Bose–Hubbard model on the body-centred cubic lattice at fixed chemical potential: moment bootstrap

Each site of the infinite body-centred cubic lattice holds any number of bosons, n = b†b. A site has 8 neighbours.
H = −Σ_⟨ij⟩ (b_i†b_j + h.c.) + 6 Σ n_i(n_i − 1) − 3 Σ n_i.
Bound e, the lowest energy per site over all particle numbers.

Bounds and proved ranges are rounded outwards (lower ends down, upper ends up). Gaps come from the rounded bounds.

For a first lower bound, dropping (b_i − b_j)†(b_i − b_j) ≥ 0 from every bond leaves 6n(n − 1) − 11n on each site. For n = 0, 1, 2, … this convex function starts 0, −11, −10, 3, so e ≥ −11.

Trial states give the upper bounds −7.143 from a mean-field product with ⟨n⟩ = 1.19 and |⟨b⟩| = 1.01; −7.163 from a product of clusters of 4 sites.

The bootstrap works with the moments of a large periodic lattice's ground state, which stays a ground state when averaged over the space group, complex conjugation and the global phase. Let 1 be a neighbour of site 0, and average over the choices. Then
e = −3⟨n⟩ + 6⟨b†²b²⟩ − 8⟨b₀†b₁⟩.
Minimizing this under constraints that the ground state obeys gives a lower bound. For any operators O, the matrix ⟨O†O′⟩ is positive (positivity), and ⟨[H, O]⟩ = 0 (stationarity). As no O can lower the energy, the matrix G(O, O′) = ½⟨O†[H, O′] + O′†[H, O]⟩ is positive too (stability). For example,
G(b, b) = 3⟨n⟩ − 12⟨b†²b²⟩ + 8⟨b₀†b₁⟩
G(b†, b†) = −3 + 21⟨n⟩ + 12⟨b†²b²⟩ − 8⟨b₀†b₁⟩
G(n, n) = 8⟨b₀†b₁⟩
G(b², b²) = −6⟨b†²b²⟩ − 24⟨b†³b³⟩ + 16⟨b₀†²b₀b₁⟩
G(b†b², b†b²) = −9⟨b†²b²⟩ − 33⟨b†³b³⟩ − 12⟨b†⁴b⁴⟩ + 16⟨b₀†²b₀b₁⟩ + 8⟨b₀†³b₀²b₁⟩
G(b†², b†²) = 12 + 168⟨n⟩ + 150⟨b†²b²⟩ + 24⟨b†³b³⟩ − 32⟨b₀†b₁⟩ − 16⟨b₀†²b₀b₁⟩
G(b, b†b²) = −9⟨b†²b²⟩ − 12⟨b†³b³⟩ + 8⟨b₀†²b₀b₁⟩

The first rung is positivity for the operators 1, b₀², b₀³, and b, b† and n on site 0 and its 8 neighbours. Later rungs add stationarity and stability, which grow with the moments in use, and these groups of operators with their adjoints (not counting any that the first rung has):
hops (16 operators): b_i†b_j, n_j on bonds at site 0
cubics (82 operators): b_i, n_i b_i, n_i b_j, b_i†b_j² on the hops' bonds
pairs (33 operators): b_i², b_i b_j there
quartics (49 operators): b_i†²b_i², b_i†²b_i b_j, n_i n_j there
integers: ⟨O†(n₀ − m)(n₀ − m − 1)O′⟩ is positive, for m = 0…3 and O of degree 2 or less
Each dual certificate is checked in interval arithmetic. Its residual is controlled by a priori bounds ⟨b†ᵏbᵏ⟩ ≤ 2.0, 1.8, 1.7, 2.0, … for k = 1, 2, …, which follow from G(bᵏ, bᵏ) ≥ 0.

Each row keeps the earlier constraints. Where there was a choice, the first column shows the gap that each candidate would leave, and the best was taken. Gaps to −7.163 are relative to the size of the best trial state's hopping energy, which is 8.20.
gap if added | added | moments | largest matrix | e ≥ | gap | seconds (other candidates excluded)
– | first rung | 11 | 10 | −12.042 | 60% | 0.02
– | stationarity and stability | 18 | 10 | −12.042 | 60% | 0.02
hops 12%, cubics 15%, pairs 60%, quartics 42%, integers 47% | hops | 87 | 26 | −8.119 | 12% | 0.08
cubics 6.6%, pairs 8.4%, quartics 5.7%, integers 12% | quartics | 215 | 75 | −7.629 | 5.7% | 0.3
cubics 4.6%, pairs 5.7%, integers 5.2% | cubics | 611 | 75 | −7.541 | 4.6% | 2
pairs 4.6%, integers 4.6% | pairs | 611 | 75 | −7.540 | 4.6% | 3
– | integers | 611 | 75 | −7.538 | 4.6% | 3
The last rung has 36 stationarity equations. Its gap is 8.8% without stability, 7.0% without hops, 6.6%* without quartics, 5.1% without cubics and still 4.6% without any one of stationarity, pairs or integers. An asterisk means that the solver stalled short of the optimum, and the entry is the best that was certified with those constraints or some of them.

Some optimal moments of the first and last rungs follow. They are uncertified, and quantities at an optimum use their unrounded values. Extremizing a moment on the last rung, with the energy held below the best trial state's, proves a range for it. A dash marks a first-rung moment that isn't in e.
moment | first rung | last rung | proved range
⟨n⟩ | 1.42 | 1.21 | 1.07 to 1.29
⟨b†²b²⟩ | 0.59 | 0.76 | 0.52 to 0.90
⟨b₀†b₁⟩ | 1.42 | 1.06 | 0.87 to 1.13
⟨n₀n₁⟩ | – | 1.40 | 1.11 to 1.61
⟨b†³b³⟩ | – | 0.22 | 0.11 to 0.30
At the last optimum, G(b, b†b²)² ≤ G(b, b) G(b†b², b†b²) reads 1.97² ≤ 2.99 × 3.30. The density is strictly between 1 and 2, which excludes a Mott insulator of integer filling. In all, −7.538 ≤ e ≤ −7.163. Fitted to the last rung's moments, the operator A ≈ b₀ + 0.71n₀b₀ − 0.18 Σ_j b_j + 0.019n₀ Σ_j b_j − 0.048 Σ_j n_j b_j has ⟨A†A⟩ = 0.00012 before rounding, against 1.2 for its first term alone, so its square is a nearly tight constraint.

With stationarity, stability, hops, quartics and cubics added, at other chemical potentials:
coefficient of Σ n | e ≥ | trial state's e | ⟨n⟩
3 | −1.90 | −1.65 | 0.49 to 0.76
0 | −4.31 | −3.98 | 0.78 to 1.04
−6 | −11.58 | −11.14 | 1.33 to 1.58
−9 | −16.40 | −15.92 | 1.60 to 1.84